Casimir inequalities for the spin-(1, ½) Heisenberg dimerized J₁–J₂ chain

Each cell n ∈ ℤ has spins aₙ and bₙ of lengths 1 and ½ (ħ = 1), and

H = Σₙ [4 aₙ·bₙ + 2 bₙ·aₙ₊₁ + 3 (aₙ·aₙ₊₁ + bₙ·bₙ₊₁)].

Bound the ground-state energy per cell, e, in exact rationals by adding angular momenta.

Bounds and percentage ranges are rounded outwards (lower ends down, upper ends up), but a fraction's decimal after ≈ is rounded to the nearest. The gap and percentages come from the printed bounds.

Averaged over n, let x = ⟨aₙ·bₙ⟩, y = ⟨bₙ·aₙ₊₁⟩, z = ⟨aₙ·aₙ₊₁⟩ and u = ⟨bₙ·bₙ₊₁⟩, so that e = 4x + 2y + 3z + 3u. A block here is two groups of spins, with one coupling inside each and one between them. The pairs in a group of total length A add up to [A(A + 1) − Σs(s + 1)]/2, and groups of lengths A ≥ B have a scalar product in [−B(A + 1), AB]. A block's lowest level is a linear inequality on the means, and a linear program combines these.

Single bonds give x ≥ −1, y ≥ −1, z ≥ −2 and u ≥ −3/4, so e ≥ −4 − 2 − 6 − 9/4 = −57/4 = −14.25.

Blocks of three spins:
- (a₁ + b₁ + a₂)² ≥ 3/4 (spin ½ or more) puts its three pairs' sum at or above (3/4 − 2×2 − 3/4)/2, so x + y + z ≥ −2 (the last optimum had −4).
- With b₁ + a₂ of length ½ or 3/2, 3 b₂·(b₁ + a₂) + b₁·a₂ is at least −9/4 − 1 = −13/4 or −15/4 + 1/2 = −13/4, so 3x + y + 3u ≥ −13/4 (was −25/4).
- a₂·(a₁ + a₃) ≥ −1×(2 + 1), so z ≥ −3/2 (was −2).
Then e = (x + y + z) + (3x + y + 3u) + 2z ≥ −2 − 13/4 − 3 = −33/4 = −8.25. An optimal point is x = −1, y = 1/2, z = −3/2, u = −1/4.

Blocks of four spins:
- With b₁ + a₂ of length ½ or 3/2, 3 (a₁ + b₂)·(b₁ + a₂) + 5 b₁·a₂ is at least −15/4 − 5 = −35/4 or −45/4 + 5/2 = −35/4, so 6x + 5y + 3z + 3u ≥ −35/4.
- a₂·(a₁ + b₂ + a₃) ≥ −1×(5/2 + 1), so x + 2z ≥ −7/2 (was −4).
- b₂·(b₁ + a₂ + b₃) ≥ −½×(2 + 1), so x + 2u ≥ −3/2.
Then e = (2/5)(6x + 5y + 3z + 3u) + (7/10)(x + 2z) + (9/10)(x + 2u) + (2/5)z ≥ −7/2 − 49/20 − 27/20 − 3/5 = −79/10 = −7.9. An optimal point is x = −1/2, y = 1/20, z = −3/2, u = −1/2. Such blocks of five or six gain nothing in x, y, z and u alone.

Bring in the uncoupled p = ⟨aₙ·bₙ₊₁⟩ and q = ⟨aₙ·aₙ₊₂⟩, which must cancel in the end:
- With a₁ + a₂ + b₂ of length ½, 3/2 or 5/2, 3 b₁·(a₁ + a₂ + b₂) + a₁·a₂ + a₁·b₂ + a₂·b₂ is at least −9/4 − 2 = −17/4, −15/4 − 1/2 = −17/4 or −21/4 + 2 = −13/4, so 4x + 3y + z + 3u + p ≥ −17/4.
- With a₁ + b₂ + a₃ of length ½, 3/2 or 5/2, 5 a₂·(a₁ + b₂ + a₃) + 2 (a₁·b₂ + a₁·a₃ + b₂·a₃) is at least −5 − 4 = −9, −25/2 − 1 = −27/2 or −35/2 + 4 = −27/2, so 5x + 2y + 10z + 2p + 2q ≥ −27/2.
- With b₂ + a₃ of length ½ or 3/2, −3 a₁·(b₂ + a₃) + 2 b₂·a₃ is at least −3/2 − 2 = −7/2 or −9/2 + 1 = −7/2, so 2y − 3p − 3q ≥ −7/2.
- a₁·b₂ ≤ ½×1, so p ≤ 1/2.
Then e = (1/4)(4x + 3y + z + 3u + p) + (11/40)(5x + 2y + 10z + 2p + 2q) + (1/3)(3x + y + 3u) + (5/8)(x + 2u) + (11/60)(2y − 3p − 3q) − (1/4)p ≥ −17/16 − 297/80 − 13/12 − 15/16 − 77/120 − 1/8 = −121/16 = −7.5625. An optimal point is x = −7/8, y = 5/16, z = −5/4, u = −5/16, p = 1/2, q = 7/8.

Bring in the uncoupled r = ⟨bₙ·aₙ₊₂⟩, which must cancel in the end:
- With b₁ + a₂ + b₂ of length 0, 1 or 2, (a₁ + a₃)·(b₁ + a₂ + b₂) + 3 (b₁·a₂ + b₁·b₂ + a₂·b₂) is at least 0 − 21/4 = −21/4, −3 − 9/4 = −21/4 or −6 + 15/4 = −9/4, so 4x + 4y + 2z + 3u + p + r ≥ −21/4.
- With a₁ + b₁ of length ½ or 3/2, −3 a₃·(a₁ + b₁) + 2 a₁·b₁ is at least −3/2 − 2 = −7/2 or −9/2 + 1 = −7/2, so 2x − 3q − 3r ≥ −7/2.
Then e = (3/11)(4x + 4y + 2z + 3u + p + r) + (27/110)(5x + 2y + 10z + 2p + 2q) + (3/11)(3x + y + 3u) + (15/22)(x + 2u) + (1/11)(2x − 3q − 3r) + (4/55)(2y − 3p − 3q) − (6/11)p ≥ −63/44 − 729/220 − 39/44 − 45/44 − 7/22 − 14/55 − 3/11 = −15/2 = −7.5. An optimal point is x = −1, y = 1/2, z = −5/4, u = −1/4, p = 1/2, q = 1, r = −1/2.

All two-group blocks of up to six among seven consecutive spins (ordered a₁, b₁, a₂, …), with 12 unknowns, stay at −15/2. The uncoupled p, q and r were picked with hindsight, by trying subsets of the means in this program's certificate.

From above, take products of blocks in which two groups at full length are coupled to their least total spin. The projection theorem gives the moments, and a bond between blocks has their product. Periods of 1, 2, 3 and 4 cells were searched.
- Single spins, repeated every two cells: point a₁, b₂ up and b₁, a₂ down. Then x = −1/2, y = 1/2, z = −1 and u = −1/4, so e ≤ −19/4 = −4.75.
- Pairs, repeated every two cells: couple a₁ with b₁ to total spin ½, pointing up, so that ⟨a₁·b₁⟩ = −1, ⟨aᶻ₁⟩ = 2/3 and ⟨bᶻ₁⟩ = −1/6; likewise a₂ with b₂, pointing down. Then x = −1, y = 1/9, z = −4/9 and u = −1/36, so e ≤ −187/36 ≈ −5.1944.
- Up to four spins, repeated every two cells: couple a₁ + b₂ (spin 3/2) with b₁ + a₂ (spin 3/2) to a singlet, so that, for example, ⟨a₁·a₂⟩ = −5/3, ⟨b₁·b₂⟩ = −5/12 and ⟨a₁·b₁⟩ = −5/6. Then x = −5/6, y = (1/2 + 0)/2 = 1/4, z = (−5/3 + 0)/2 = −5/6 and u = (−5/12 + 0)/2 = −5/24, so e ≤ −143/24 ≈ −5.9583.

Numerically, weighted clusters of 10 spins certify e ≥ −7.002 (0.8 s for the best cluster tried), and a matrix-product state of bond dimension 32 certifies e ≤ −6.868 (0.9 s). The gap between the rational bounds −15/2 and −143/24 is 1.542, about 22% of |e| ≈ 6.868. By the numerical bounds, the rational lower bound's own error is 32 to 41% of that gap.

The matrix-product state has x = −0.802, y = 0.401, z = −1.193, u = −0.295, p = 0.442, q = 0.645 and r = −0.247 (uncertified). Its excess over −15/2 is the sum of each inequality's slack times its multiplier:

inequality | slack | multiplier | product
4x + 4y + 2z + 3u + p + r ≥ −21/4 | 0.570 | 3/11 | 0.155
5x + 2y + 10z + 2p + 2q ≥ −27/2 | 0.536 | 27/110 | 0.132
3x + y + 3u ≥ −13/4 | 0.360 | 3/11 | 0.098
x + 2u ≥ −3/2 | 0.108 | 15/22 | 0.074
2x − 3q − 3r ≥ −7/2 | 0.702 | 1/11 | 0.064
2y − 3p − 3q ≥ −7/2 | 1.041 | 4/55 | 0.076
p ≤ 1/2 | 0.058 | 6/11 | 0.032

These products, from the rounded means, add up to 0.631.

With coupling J on the z and u bonds, e = 4x + 2y + Jz + Ju. Keep to coupled pairs. Other blocks then matter too:
- b₁·(a₁ + a₂) ≥ −½×(2 + 1), so x + y ≥ −3/2.
- With a₁ + a₂ of length 0, 1 or 2, 4 b₁·(a₁ + a₂) + a₁·a₂ is at least 0 − 2 = −2, −4 − 1 = −5 or −6 + 1 = −5, so 4x + 4y + z ≥ −5.
- b₂·(b₁ + b₃) ≥ −½×(1 + 1), so u ≥ −1/2.

J | optimal x, y, z, u | e ≥
0 to 6/13 | −1, −1/2, 1, 1/12 | −5 + (13/12)J
6/13 to 6/5 | −1, −1/16, −3/4, −1/16 | −33/8 − (13/16)J
6/5 to 26/11 | −1, 5/16, −5/4, −3/16 | −27/8 − (23/16)J
26/11 to 14/5 | −5/6, 1/4, −4/3, −1/3 | −17/6 − (5/3)J
14/5 to 16 | −1/2, 1/20, −3/2, −1/2 | −19/10 − 2J